Choosing N-representability conditions beyond P, Q and G: 7 electrons in 6 orbitals of the radical CC(=S)C1=C[CH]1 with its C4–C6 bond stretched to 1.80 Å

The radical C₅H₅S (SMILES CC(=S)C1=C[CH]1, with its heavy atoms numbered from the left), with its C4–C6 bond stretched from 1.44 to 1.80 Å. Its heavy atoms lie in the xy plane. Bond lengths in Å: C2–S 1.72; C2–C4 1.33; C5–C6 1.32. We keep 7 electrons in 6 atom-centred combinations of ROHF/6-31G* orbitals of the doublet, and freeze the other 44. They are 1 = sp(C5→C6), 2 = sp(C6→C5), 3 = pz(C2), 4 = pz(S), 5 = pz(C4), 6 = p(S).

H = Σ h_pq E_pq + ½ Σ (pq|rs)(E_pq E_rs − δ_qr E_ps), where E_pq = a_p†a_q + b_p†b_q, and a and b annihilate up and down electrons. Our bounds are for this finite model, defined by these rounded integrals, with h_pq = h_qp, (pq|rs) = (qp|rs) = (rs|pq) and all others zero. All energies are in millihartree.
h11 = −1829, h22 = −1900, h33 = −1873, h44 = −1973, h55 = −1763, h66 = −1982, h12 = −647, h16 = −6, h26 = −1, h34 = −103, h35 = −149, h45 = −6
(11|11) = 844, (11|22) = 557, (11|33) = 191, (11|44) = 134, (11|55) = 334, (11|66) = 134, (22|22) = 849, (22|33) = 180, (22|44) = 142, (22|55) = 302, (22|66) = 143, (33|33) = 611, (33|44) = 265, (33|55) = 333, (33|66) = 263, (44|44) = 467, (44|55) = 184, (44|66) = 415, (55|55) = 578, (55|66) = 187, (66|66) = 466
(12|12) = 16, (13|13) = 1, (15|15) = 6, (24|24) = 1, (25|25) = 5, (34|34) = 3, (35|35) = 7, (36|36) = 1, (45|45) = 1, (46|46) = 26
(11|12) = 14, (11|16) = 1, (11|26) = 1, (11|34) = 2, (11|35) = −20, (11|45) = −6, (22|12) = 21, (22|16) = 1, (22|26) = 3, (22|34) = 1, (22|35) = −10, (22|45) = −8, (33|12) = −2, (33|34) = −2, (33|35) = −7, (33|45) = 5, (44|12) = −1, (44|34) = 1, (44|35) = 1, (44|45) = 6, (55|12) = −2, (55|34) = −2, (55|35) = −7, (55|45) = 5, (66|12) = −1, (66|34) = 1, (66|45) = 6
(13|15) = −3, (13|25) = −1, (14|15) = −1, (15|24) = −1, (15|25) = 2, (24|25) = −2, (46|56) = 1

How cheaply can we bound the energy E of the lowest doublet to within 0.15? The variational 2-RDM (two-electron reduced density matrix) lower bound, or bootstrap, is a semidefinite program. Its unknowns are the one- and two-body moments (expectation values), and it minimizes ⟨H⟩ under conditions that the true state meets. The moments that it finds, the minimizer, need not be those of any state. They can be taken real, and averaged over spin rotations and the changes of orbitals' signs that leave H unchanged. For an open shell, averaging over rotations makes the program smaller but the bound weaker. We start with the sum rules ⟨N⟩ = 7, ⟨E_pq N⟩ = 7⟨E_pq⟩ and ⟨S²⟩ = ¾, and with ⟨O†O⟩ ≥ 0 for every O that removes two electrons (the P condition), adds two (Q) or moves one (G). At each step we try further conditions, going on to larger ones, up to a limit, if none gains much. We shortlist them by their results, and from that list keep the cheapest that meets the target, or else the cheapest that gains at least nine tenths as much as the best.

For orbital 1, say, α1 = a1†a1, β1 = b1†b1, α1′ = 1 − α1, n1 = E11, m1 = 2 − n1, q1 = n1 − 1, S1 is its spin, and s1 projects on single occupation. A configuration lists the number of electrons in each orbital. The upper bound comes from a trial state, here the lowest doublet eigenvector, at −9386.686. Its main configurations, with their weights rounded down, are 111112 30.8%, 021112 13.4%, 112102 12.7%, 201112 11.2%, 022102 5.4%, 202102 4.7%. Numbers are computed in floating point unless they are called proved. Proved bounds are rounded outwards. Unproved energies and gains can be off by 1 in their last digit, as we round them so that they add up. Working uses the printed numbers, an expectation value given without working uses the unrounded moments, and a 0 may be a small number rounded.

Step 1. P, Q and G give −9388.125, which leaves a gap of 1.439. We show a few of the moments, rounded, in units of 10⁻⁵. We mostly pick ones that differ a lot from the trial state's, or that a test below depends on.
moment | meaning | trial state | minimizer
m6 | holes in p(S) | 14 | 597
s2 | sp(C6→C5) singly occupied | 55543 | 55620
q1q5 | excess electrons in sp(C5→C6) times excess electrons in pz(C4) | 387 | 231
S2·S4 | spin correlation of sp(C6→C5) and pz(S) | 49 | 367
S2·S5 | spin correlation of sp(C6→C5) and pz(C4) | 45 | 241
S3·S4 | spin correlation of pz(C2) and pz(S) | −10842 | −12518
E43 | an electron from pz(C2) to pz(S) | 39003 | 40020
Against the trial state, the minimizer changes the terms of H that move no electrons by −2.47. Among the others, it saves most on moving an electron from pz(C2) to pz(S) (−2.02).

To find the numbered tests, we scan thousands of simple inequalities at the minimizer, and pick a few that it breaks, favouring short ones with a large estimated gain.

(1) Let T = S1 + S2, the spin of sp(C5→C6) and sp(C6→C5), and R = S − T. They must couple to spin ½, so T·S = ½(S² + T² − R²) is 0 if T² = 0, and otherwise has these ranges: T² = ¾, −¼ to ¾; T² = 2, −½ to 1. So T² − T·S ≥ 0.
⟨T·R⟩ = ⟨S1·S3 + S1·S4 + S1·S5 + S1·S6 + S2·S3 + S2·S4 + S2·S5 + S2·S6⟩ = 107 + (−117) + (−154) + 5 + (−98) + 367 + 241 + 13 = 364
With T·S = T² + T·R, ⟨T² − T·S⟩ = ⟨−T·R⟩ = −364, which is impossible. The trial state gives 2.6.

(2) X = α1 + β1 + α2 + β2 + α5 − 2 takes integer values, so X(X − 1) ≥ 0.
⟨½X(X − 1)⟩ = ⟨3 − 2 α1 − 2 β1 − 2 α2 − 2 β2 − 2 α5 + α1β1 + α1α2 + β1α2 + α1β2 + β1β2 + α1α5 + β1α5 + α2β2 + α2α5 + β2α5⟩ = 300000 − 2(48164) − 2(48164) − 2(51824) − 2(51824) − 2(39802) + 20356 + 3 + 27809 + 27809 + 3 + 18990 + 19092 + 24014 + 20794 + 20633 = −53, which is impossible. The trial state gives 1.7.

Erdahl's T1 condition is ⟨O†O + OO†⟩ ≥ 0 for any sum O of products of three annihilators. The three-body terms cancel.
(3) This tests a diagonal element of T1 on sp(C5→C6), sp(C6→C5) and pz(C4), with u = a1a2b5, writing (u,v) for ⟨u†v + vu†⟩.
(u,u) = ⟨α1α2β5 + α1′α2′β5′⟩ = ⟨1 − α1 − α2 − β5 + α1α2 + α1β5 + α2β5⟩ = 100000 − 48164 − 51824 − 39802 + 3 + 19092 + 20633 = −62, which is impossible. The trial state gives 0.6.

T2 is like T1, but for products of a creator followed by two annihilators. Braces limit O to some orbitals. Three sets in braces give the orbitals for each of O's three factors.
A condition's cost is its number of Lagrange multipliers: one for an equation or inequality, and r(r + 1)/2 for each spin block with r rows, which makes 2034 for P, Q and G. Its least eigenvalue is that of its matrix at the current minimizer, in the moments' units, with a row for each distinct product of operators. Its gain is the rise in the bound when we add it and solve again.
To search for good orbitals for a type of condition, we estimate the gains of many choices, solve with up to three of the most promising, and list the best. Other candidates may just take the orbitals of a numbered test. In all we solve with 14 conditions, and list 7.
condition | cost | least eigenvalue | gain
(1) for every choice of orbitals | 15 | – | 0.112
T1 on {3,5}{4,5}{4,5} | 22 | −599 | 0.750
T1 on {3,4,5} | 37 | −630 | 0.858
T2 on {1,2} | 39 | 1.2 | 0.000
(2) for every choice of orbitals | 60 | – | 0.139
(3) for every choice of orbitals | 60 | – | 0.178
T2 on {3,5}†{3,4,5}{3,4,5} | 192 | −558 | 0.445
We keep T1 on {3,4,5}, and the gap falls to 0.581.

Step 2. The unit is now 10⁻⁴.
moment | meaning | trial state | minimizer
m6 | holes in p(S) | 1 | 73
q4m6 | excess electrons in pz(S) times holes in p(S) | 1 | 72
S3·S5 | spin correlation of pz(C2) and pz(C4) | −3932 | −3953
E46² | a pair from p(S) to pz(S) | −19 | −54
E53q2 | an electron from pz(C2) to pz(C4), times excess electrons in sp(C6→C5) | 308 | 341

(4) X = α3 + α4 + α5 − α6′ − β6′ − 1 takes integer values, so X(X − 1) ≥ 0.
⟨½X(X − 1)⟩ = ⟨1 − α3 − α4 − α5 + 2 α6′ + 2 β6′ + α3α4 + α3α5 − α3α6′ − α3β6′ + α4α5 − α4α6′ − α4β6′ − α5α6′ − α5β6′ + α6′β6′⟩ = 10000 − 5517 − 5538 − 3982 + 2(36) + 2(36) + 2466 + 169 − 19 − 23 + 2403 − 36 − 36 − 18 − 24 + 4 = −7, which is impossible. The trial state gives 0.5.

(5) This tests the amplitude for moving an electron from pz(C2) to pz(C4) with the T1 operators u = a1a2b3 and v = a1a2b5.
(u,u) = ⟨α1α2β3 + α1′α2′β3′⟩ = ⟨1 − α1 − α2 − β3 + α1α2 + α1β3 + α2β3⟩ = 10000 − 4816 − 5182 − 5517 + 0 + 2661 + 2858 = 4
(v,v) = ⟨α1α2β5 + α1′α2′β5′⟩ = ⟨1 − α1 − α2 − β5 + α1α2 + α1β5 + α2β5⟩ = 10000 − 4816 − 5182 − 3982 + 0 + 1911 + 2065 = −4, which is already impossible
(u,v) = ⟨−b5†b3 + b5†b3α1 + b5†b3α2⟩ = −4243 + 2051 + 2205 = 13
For O = u − v, (O,O) = 4 + (−4) − 2(13) = −26, which is impossible. The trial state gives 0.

Doublet or quartet limits O to that spin. We can ask that a few orbitals have a positive reduced density matrix, with only the electron numbers and spins that the other orbitals can complete. Its higher moments are new unknowns, shared with any other condition on those orbitals. A density matrix has a row for each allowed state. Higher moments are chosen to make the least eigenvalue as large as possible, even where kept conditions share them.
We solve with 17 conditions, and list 9.
condition | cost | least eigenvalue | gain
(5) alone | 1 | – | 0.171
(4) alone | 1 | – | 0.062
(5) with any coefficients | 3 | −15 | 0.209
T2 on {3,5,6}†{1}{2} | 27 | −13 | 0.203
T1 on {1,2,5} | 37 | −7.1 | 0.311
T2 on {1,2} | 39 | 0.01 | 0.000
T1 on {1,2}{1,2}{3,5} | 39 | −16 | 0.316
quartet T2 on {3,4,5} | 45 | −15 | 0.291
density matrices of all pairs | 225 | −1.6 | 0.086
We keep T1 on {1,2,5}, and the gap falls to 0.270.

Step 3. The unit is now 10⁻⁵.
moment | meaning | trial state | minimizer
S1·S4 | spin correlation of sp(C5→C6) and pz(S) | −49 | −380
S2·S4 | spin correlation of sp(C6→C5) and pz(S) | 49 | 439
S2·S5 | spin correlation of sp(C6→C5) and pz(C4) | 45 | 135
E43 | an electron from pz(C2) to pz(S) | 39003 | 39151
E46² | a pair from p(S) to pz(S) | −193 | −619

(6) Let T = S1 + S2 + S6, the spin of sp(C5→C6), sp(C6→C5) and p(S), and R = S − T. They must couple to spin ½, so T·S = ½(S² + T² − R²) is 0 if T² = 0, and otherwise has these ranges: T² = ¾, −¼ to ¾; T² = 2, −½ to 1; T² = 15/4, −¾ to 5/4. So T² − T·S ≥ 0.
⟨T·R⟩ = ⟨S1·S3 + S1·S4 + S1·S5 + S2·S3 + S2·S4 + S2·S5 + S3·S6 + S4·S6 + S5·S6⟩ = 63 + (−380) + (−135) + (−68) + 439 + 135 + 33 + 1 + 33 = 121
With T·S = T² + T·R, ⟨T² − T·S⟩ = ⟨−T·R⟩ = −121, which is impossible. The trial state gives 0.2.

We solve with 15 conditions, and list 8.
condition | cost | least eigenvalue | gain
(6) alone | 1 | – | 0.080
(6) for every choice of orbitals | 10 | – | 0.080
T1 on {1,2}{1,2}{3,5} | 39 | −17 | 0.005
T2 on {1,2} | 39 | −0.71 | 0.001
quartet T2 on {3,4,5} | 45 | −90 | 0.178
T2 on {4,5}†{3,5}{3,4,5} | 157 | −79 | 0.100
T1 on {2}{1,5}{1,2,3,4,5,6} | 199 | −58 | 0.053
density matrices of all pairs | 225 | −11 | 0.073
The last addition has cut the gain of T1 on {1,2}{1,2}{3,5} from 0.316 to 0.005. We keep quartet T2 on {3,4,5}, and the gap falls to 0.092.

T2′ extends T2 by letting each of its two squares add its own single annihilators, on any of the same orbitals, to O.
These three additions cost 119, and meet the target. Leaving out each addition in turn would lose 0.670, 0.198 and 0.178. For comparison, P, Q and G would leave 0.096 with all of T1 at a cost of 2695, or 0.002 with all of T2′ at a cost of 30201.

For the member of the multiplet with Sz = S, which S₊ annihilates, instead of the average over rotations, P, Q and G alone would cost 5772 and leave an energy gap of 0.050.

For the conditions that we kept, the Lagrange multipliers write H as a constant plus terms with nonnegative expectation values (a sum-of-squares certificate, too long to print). Rounding them and the trial state, checking in exact arithmetic and rounding the result outwards proves −9386.779 ≤ E ≤ −9386.685.
Evaluating the certificate in the trial state shows where the remaining gap is, rounded so as to add up: 0.009 in P, 0.023 in Q, 0.029 in G, 0.009 in T1 on {3,4,5}, 0.011 in T1 on {1,2,5} and 0.011 in quartet T2 on {3,4,5}.